Kambe's coupling scheme for a Heisenberg magnet on a graph of seven sites and eleven bonds

Site i has spin sᵢ and spin vector Sᵢ (ħ = 1). Find the lowest eigenvalue E₀, and the fields h at which the magnetization jumps when −hΣᵢ Sᵢᶻ is added, for
  (a) H = S₁·S₂ + 3S₁·S₃ + 3S₁·S₄ + 3S₁·S₇ + 3S₂·S₃ + 3S₂·S₄ + 3S₂·S₇ + 3S₃·S₇ + 3S₄·S₇ + 3S₅·S₇ + 3S₆·S₇, with all spins 1/2
  (b) H = −2S₁·S₂ + S₁·S₃ + S₁·S₄ + 2S₁·S₇ + S₂·S₃ + S₂·S₄ + 2S₂·S₇ + 2S₃·S₇ + 2S₄·S₇ + 2S₅·S₇ + 2S₆·S₇, with spin 1 on sites 1, 2, 3 and 4; 1/2 on sites 5, 6 and 7
  (c) H = −2S₁·S₂ + 2S₁·S₃ + 2S₁·S₄ + 3S₁·S₇ + 2S₂·S₃ + 2S₂·S₄ + 3S₂·S₇ + 3S₃·S₇ + 3S₄·S₇ + 3S₅·S₇ + 3S₆·S₇, with all spins 1/2
  (d) H = −S₁·S₂ + 2S₁·S₃ + 2S₁·S₄ + 3S₁·S₇ + 2S₂·S₃ + 2S₂·S₄ + 3S₂·S₇ + 3S₃·S₇ + 3S₄·S₇ + 3S₅·S₇ + 3S₆·S₇, with all spins 1

(a) Let A = S₁ + S₂, B = S₃ + S₄, C = A + B, D = S₅ + S₆, F = C + D, S = F + S₇. Then
  H = S₁·S₂ + 3A·B + 3F·S₇ = −A² − (3/2)B² + (3/2)C² − (3/2)F² + (3/2)S² − 15/8.
These squares commute, a group of spin p has the square p(p + 1), and only the triangle rule ties their spins. For each spin of each group, keep the least sum of the terms within it, with the spins of its two parts that reach it:
  For A, spin 0 gives 0; 1 gives −2
  For B, spin 0 gives 0; 1 gives −3
  For C, spin 0 from (1, 1) gives −2 − 3 = −5; 1 from (1, 1) gives −2 − 3 + 3 = −2; 2 from (1, 1) gives −2 − 3 + 9 = 4
  For D, spin 0 gives 0; 1 gives 0
  For F, spin 0 from (0, 0) gives −5; 1 from (0, 1) gives −5 − 3 = −8; 2 from (1, 1) gives −2 − 9 = −11; 3 from (2, 1) gives 4 − 18 = −14
  For S, spin 1/2 from (1, 1/2) gives −8 + 9/8 = −55/8; 3/2 from (2, 1/2) gives −11 + 45/8 = −43/8; 5/2 from (3, 1/2) gives −14 + 105/8 = −7/8; 7/2 from (3, 1/2) gives −14 + 189/8 = 77/8

So E₀ = −55/8 − 15/8 = −35/4, at total spin 1/2. Minimizing each square separately would give −95/4, 171% too low. The slopes of the lower convex hull of the last line are the fields: the magnetization jumps to 3/2 at h = 3/2, to 5/2 at h = 9/2 and to 7/2 at h = 21/2.

(b) With the same groups,
  H = −2S₁·S₂ + A·B + 2F·S₇ = −(3/2)A² − (1/2)B² + (1/2)C² − F² + S² + 13/4.
The least partial sums are
  For A, spin 0 gives 0; 1 gives −3; 2 gives −9
  For B, spin 0 gives 0; 1 gives −1; 2 gives −3
  For C, spin 0 from (2, 2) gives −9 − 3 = −12; 1 from (2, 2) gives −9 − 3 + 1 = −11; 2 from (2, 2) gives −9 − 3 + 3 = −9; 3 from (2, 2) gives −9 − 3 + 6 = −6; 4 from (2, 2) gives −9 − 3 + 10 = −2
  For D, spin 0 gives 0; 1 gives 0
  For F, spin 0 from (0, 0) gives −12; 1 from (0, 1) gives −12 − 2 = −14; 2 from (1, 1) gives −11 − 6 = −17; 3 from (2, 1) gives −9 − 12 = −21; 4 from (3, 1) gives −6 − 20 = −26; 5 from (4, 1) gives −2 − 30 = −32
  For S, spin 1/2 from (1, 1/2) gives −14 + 3/4 = −53/4; 3/2 from (2, 1/2) gives −17 + 15/4 = −53/4; 5/2 from (3, 1/2) gives −21 + 35/4 = −49/4; 7/2 from (4, 1/2) gives −26 + 63/4 = −41/4; 9/2 from (5, 1/2) gives −32 + 99/4 = −29/4; 11/2 from (5, 1/2) gives −32 + 143/4 = 15/4

So E₀ = −53/4 + 13/4 = −10, at total spin 1/2 or 3/2. Minimizing each square separately would give −38, 280% too low. The magnetization jumps to 5/2 at h = 1, to 7/2 at h = 2, to 9/2 at h = 3 and to 11/2 at h = 11.

(c) With the same groups,
  H = −2S₁·S₂ + 2A·B + 3F·S₇ = −2A² − B² + C² − (3/2)F² + (3/2)S² + 3/8.
The least partial sums are
  For A, spin 0 gives 0; 1 gives −4
  For B, spin 0 gives 0; 1 gives −2
  For C, spin 0 from (1, 1) gives −4 − 2 = −6; 1 from (1, 1) gives −4 − 2 + 2 = −4; 2 from (1, 1) gives −4 − 2 + 6 = 0
  For D, spin 0 gives 0; 1 gives 0
  For F, spin 0 from (0, 0) gives −6; 1 from (0, 1) gives −6 − 3 = −9; 2 from (1, 1) gives −4 − 9 = −13; 3 from (2, 1) gives −18
  For S, spin 1/2 from (1, 1/2) gives −9 + 9/8 = −63/8; 3/2 from (2, 1/2) gives −13 + 45/8 = −59/8; 5/2 from (3, 1/2) gives −18 + 105/8 = −39/8; 7/2 from (3, 1/2) gives −18 + 189/8 = 45/8

So E₀ = −63/8 + 3/8 = −15/2, at total spin 1/2. Minimizing each square separately would give −45/2, 200% too low. The magnetization jumps to 3/2 at h = 1/2, to 5/2 at h = 5/2 and to 7/2 at h = 21/2.

(d) With the same groups,
  H = −S₁·S₂ + 2A·B + 3F·S₇ = −(3/2)A² − B² + C² − (3/2)F² + (3/2)S² − 1.
The least partial sums are
  For A, spin 0 gives 0; 1 gives −3; 2 gives −9
  For B, spin 0 gives 0; 1 gives −2; 2 gives −6
  For C, spin 0 from (2, 2) gives −9 − 6 = −15; 1 from (2, 2) gives −9 − 6 + 2 = −13; 2 from (2, 2) gives −9 − 6 + 6 = −9; 3 from (2, 2) gives −9 − 6 + 12 = −3; 4 from (2, 2) gives −9 − 6 + 20 = 5
  For D, spin 0 gives 0; 1 gives 0; 2 gives 0
  For F, spin 0 from (0, 0) gives −15; 1 from (0, 1) gives −15 − 3 = −18; 2 from (0, 2) gives −15 − 9 = −24; 3 from (1, 2) gives −13 − 18 = −31; 4 from (2, 2) gives −9 − 30 = −39; 5 from (3, 2) gives −3 − 45 = −48; 6 from (4, 2) gives 5 − 63 = −58
  For S, spin 0 from (1, 1) gives −18; 1 from (2, 1) gives −24 + 3 = −21; 2 from (3, 1) gives −31 + 9 = −22; 3 from (4, 1) gives −39 + 18 = −21; 4 from (5, 1) gives −48 + 30 = −18; 5 from (6, 1) gives −58 + 45 = −13; 6 from (6, 1) gives −58 + 63 = 5; 7 from (6, 1) gives −58 + 84 = 26

So E₀ = −22 − 1 = −23, at total spin 2. Minimizing each square separately would give −79, 243% too low. The magnetization jumps to 3 at h = 1, to 4 at h = 3, to 5 at h = 5, to 6 at h = 18 and to 7 at h = 21.